Relaxation rate of a birth–death process with cooperatively repressed production

A count n = 0, 1, 2, … rises by one at rate b(n) = 0.25n(n − 1) + 20/(n² + 25) (pairwise autocatalysis + cooperatively repressed production) and falls by one at rate d(n) = n + 0.02n(n − 1)(n − 2) (decay + three-body loss). Bound the generator's gap Δ, with no cut-off on n.

Bounds are rounded outwards (lower ones down, upper ones up), and the constant B in Hardy's inequality is rounded up. Percentages come from the printed bounds.

For any observable f, the differences f(n+1) − f(n) decay under a tridiagonal matrix whose row n is −d(n), a(n) = b(n) + d(n+1), −b(n+1). Constants drop out, so its lowest level is Δ. A positive trial vector with successive ratios v(n) gives Chen's Barta-type bound Δ ≥ inf κ(n), κ = a(n) − d(n)/v(n−1) − b(n+1)v(n).
With v = 1, κ = (3n⁶ − 22n⁵ + 147n⁴ − 1178n³ + 3100n² − 13700n + 33500)/[50(n² + 25)(n² + 2n + 26)], and runs 67/65, 0.580, 0.221, −0.0396, −0.192, −0.228, −0.142, 0.0656, …. Its least value is at n = 5, and gives no bound.

From π(n+1)/π(n) = b(n)/d(n+1), the equilibrium π runs 0.420, 0.336, 0.129, 0.049, 0.023, 0.013, 0.0083, 0.0058, 0.0042, 0.0032, 0.0024, …, with median 1. Hardy's inequality gives Δ ≥ 1/(4B), where B is the largest product of a tail's probability and the resistance Σ1/(πb) between it and the median. From the unrounded π, the largest on each side are 1/b(0) = 5/4 for n = 0 and 0.0423 × 32.6 for n ≥ 5. So Δ ≥ 1/(4 × 1.38) ≥ 0.181.

To force κ ≥ x, take p(n) = b(n+1)v(n) from the pivots p(n) = a(n) − x − b(n)d(n)/p(n−1). Long values of b, d and a are shown to five digits, but used unrounded:
n | b | d | a | p at x = 0.41, rounded down | at 0.43, up
0 | 0.8 | 0 | 1.8 | 1.39 | 1.37
1 | 10/13 | 1 | 36/13 | 1.805 | 1.778
2 | 69/58 | 2 | 4.3097 | 2.581 | 2.542
3 | 71/34 | 3.12 | 5583/850 | 3.633 | 3.576
4 | 143/41 | 4.48 | 1986/205 | 4.976 | 4.889
5 | 5.4 | 6.2 | 13.8 | 6.661 | 6.522
6 | 955/122 | 8.4 | 19.028 | 8.746 | 8.516
7 | 797/74 | 11.2 | 25.490 | 11.28 | 10.9
8 | 1266/89 | 14.72 | 33.305 | 14.33 | 13.67
9 | 964/53 | 19.08 | 42.589 | 17.96 | 16.78
10 | 22.66 | 24.4 | 53.46 | 22.26 | 20.08
11 | 4035/146 | 30.8 | 66.037 | 27.38 | 23.22
12 | 5597/169 | 38.4 | 80.438 | 33.58 | 25.24
13 | 3793/97 | 47.32 | 96.783 | 41.27 | 23.05
14 | 45.590 | 57.68 | 115.19 | 51.06 | 0.6755
15 | 52.58 | 69.6 | 135.78 | 63.69 | −5282
16 | 60.071 | 83.2 | 158.67 | – | –
As p(15) ≥ b(16), continue with v = 1. Then κ(16 + j) − 0.41 ≥ (6j⁶ + 532j⁵ + 19773j⁴ + 392634j³ + 4371693j² + 25705622j + 61741566)/[100(j² + 34j + 314)(j² + 32j + 281)] ≥ 0, so Δ ≥ 0.41. The pivot −5282 shows that a finite block has a level at or below 0.43, so Δ ≤ 0.43.

The same two tests, with x optimized:
pivots kept | tail v | Δ ≥ | Δ ≤ | width over the best upper bound | seconds
4 | 1 | none | 0.885 | – | 0.3
8 | 1 | 0.109 | 0.576 | 111% | 0.2
12 | 1 | 0.344 | 0.458 | 27% | 0.2
15 | 1 | 0.408 | 0.430 | 5.2% | 0.2
19 | 1 | 0.41865 | 0.4203 | 0.39% | 0.2
23 | 1 | 0.419183 | 0.419262 | 0.019% | 0.2
27 | 1 | 0.419203 | 0.419206 | <0.001% | 0.2

So 0.419203 ≤ Δ ≤ 0.419206, a width of under 0.001% of the upper bound. Hardy reaches 43% of that bound. The test function n has ⟨b⟩/Var n ≈ 1.51/2.94, about 1.23 times that bound (uncertified).